Building the Kantorovich potential of four dipoles on 10 sites of a kagome lattice

A finite lattice model has four dipoles, at most one per site. Along two unit vectors at 60°, the sites are A (3,0), B (1,1), C (2,1), D (3,1), E (1,2), F (3,2), G (0,3), H (1,3), J (2,3), K (3,3):

     A
  B C D
   E   F
  G H J K

The dipolar pair energy 400/r³ is rounded to w = 400, 77, 50, 22, 15, 10 at squared distances r² = 1, 3, 4, 7, 9, 12. The mean occupations are ρ = A 0.5, B 0.7, C 0.5, D 0.3, E 0.5, F 0.2, G 0.5, H 0.3, J 0.3, K 0.2. A plan is a mixture of configurations (lists of occupied sites) with these means, and V is the least mean repulsion of any plan. No quantum state with these occupations has less.

The pair energies are
   B   C   D   E   F   G   H   J   K
A 77 400 400  50  50  15  22  22  15
B    400  50 400  22  77  50  22  10
C        400 400  77  50  77  50  22
D             77 400  22  50  77  50
E                 50 400 400  77  22
F                     22  77 400 400
G                        400  50  15
H                            400  50
J                                400

Given any potential u on the sites, call a configuration's repulsion minus its sum of u its net energy. If c is the lowest of the 210 net energies, averaging gives V ≥ c + Σ u_i ρ_i. Start from u = 0. The lowest configuration is ABGK, so V ≥ c = 77 + 15 + 15 + 77 + 10 + 15 = 209.

If every lowest configuration has at most k dipoles in a set S, but ρ(S) > k, raising u on S by δ gains δ(ρ(S) − k), until a fuller configuration ties. Each step scans many sets for an S with a large gain. It lists the configurations that are lowest, then one that ties with them soonest and its present net energy.
1. S = CE has ρ = 1 but gets none from ABGK. ACGK has 1 there, at 517, so δ = 308. Now u = (0, 0, 308, 0, 308, 0, 0, 0, 0, 0), c = 209, V ≥ 517.
2. S = ABCDEGH has ρ = 3.3 but gets 3 from ABGK, ACGK, AEGK. ABDG has 4 there, at 641, so δ = 432. Now u = (432, 432, 740, 432, 740, 0, 432, 432, 0, 0), c = −1087, V ≥ 646.6.
3. S = BCEFJ has ρ = 2.2 but gets 1 from ABDG, ABGH, ABGK, ACGK, AEGK. ABEH has 2 there, at 999 − 432 − 432 − 740 − 432 = −1037, so δ = 50. Now u = (432, 482, 790, 432, 790, 50, 432, 432, 50, 0), c = −1137, V ≥ 706.6.
4. S = CDEFHJK has ρ = 2.3 but gets at most 2 from ABDG, ABEH, ABGH, ABGK, ACGK, AEGK, BCDG. BCDH has 3 there, at 1027 − 482 − 790 − 432 − 432 = −1109, so δ = 28. Now u = (432, 482, 818, 460, 818, 78, 432, 460, 78, 28), c = −1193, V ≥ 715.
5. S = FJ has ρ = 0.5 but gets none from ABEH, ACGK, AEGK, BCDG, BCDH, BDEH. ACGJ has 1 there, at 587 − 432 − 818 − 432 − 78 = −1173, so δ = 20. Now u = (432, 482, 818, 460, 818, 98, 432, 460, 98, 28), c = −1193, V ≥ 725.
6. S = BFJK has ρ = 1.4 but gets 1 from ABEH, ACGJ, ACGK, AEFG, AEGK, BCDG, BCDH, BDEH. ABEK has 2 there, at 574 − 432 − 482 − 818 − 28 = −1186, so δ = 7. Now u = (432, 489, 818, 460, 818, 105, 432, 460, 105, 35), c = −1200, V ≥ 727.8.
7. S = BFJ has ρ = 1.2 but gets at most 1 from ABEH, ABEK, ACGJ, ACGK, AEFG, AEGK, BCDG, BCDH, BCGK, BDEH. ABEJ has 2 there, at 648 − 432 − 489 − 818 − 105 = −1196, so δ = 4. Now u = (432, 493, 818, 460, 818, 109, 432, 460, 109, 35), c = −1204, V ≥ 728.6.

The lowest configurations can now be mixed into ρ, and such a plan attains the bound:
probability | configuration | repulsion | sum of u
0.2 | ABEJ | 77 + 50 + 22 + 400 + 22 + 77 = 648 | 1852
0.2 | AEFG | 50 + 50 + 15 + 50 + 400 + 22 = 587 | 1791
0.2 | BCDH | 400 + 50 + 50 + 400 + 77 + 50 = 1027 | 2231
0.2 | BCGK | 400 + 77 + 10 + 50 + 22 + 15 = 574 | 1778
0.1 | ACGJ | 400 + 15 + 22 + 50 + 50 + 50 = 587 | 1791
0.1 | BDEH | 50 + 400 + 50 + 77 + 50 + 400 = 1027 | 2231
Hence V = 0.2·648 + 0.2·587 + 0.2·1027 + 0.2·574 + 0.1·587 + 0.1·1027 = 728.6, which is 437.05 below the mean field, Σ_{i<j} w_ij ρ_i ρ_j = 1165.65. Relative to that 437.05, the gap was 119% initially, 19% after step 2, 3.1% after step 4 and 0.18% after step 6.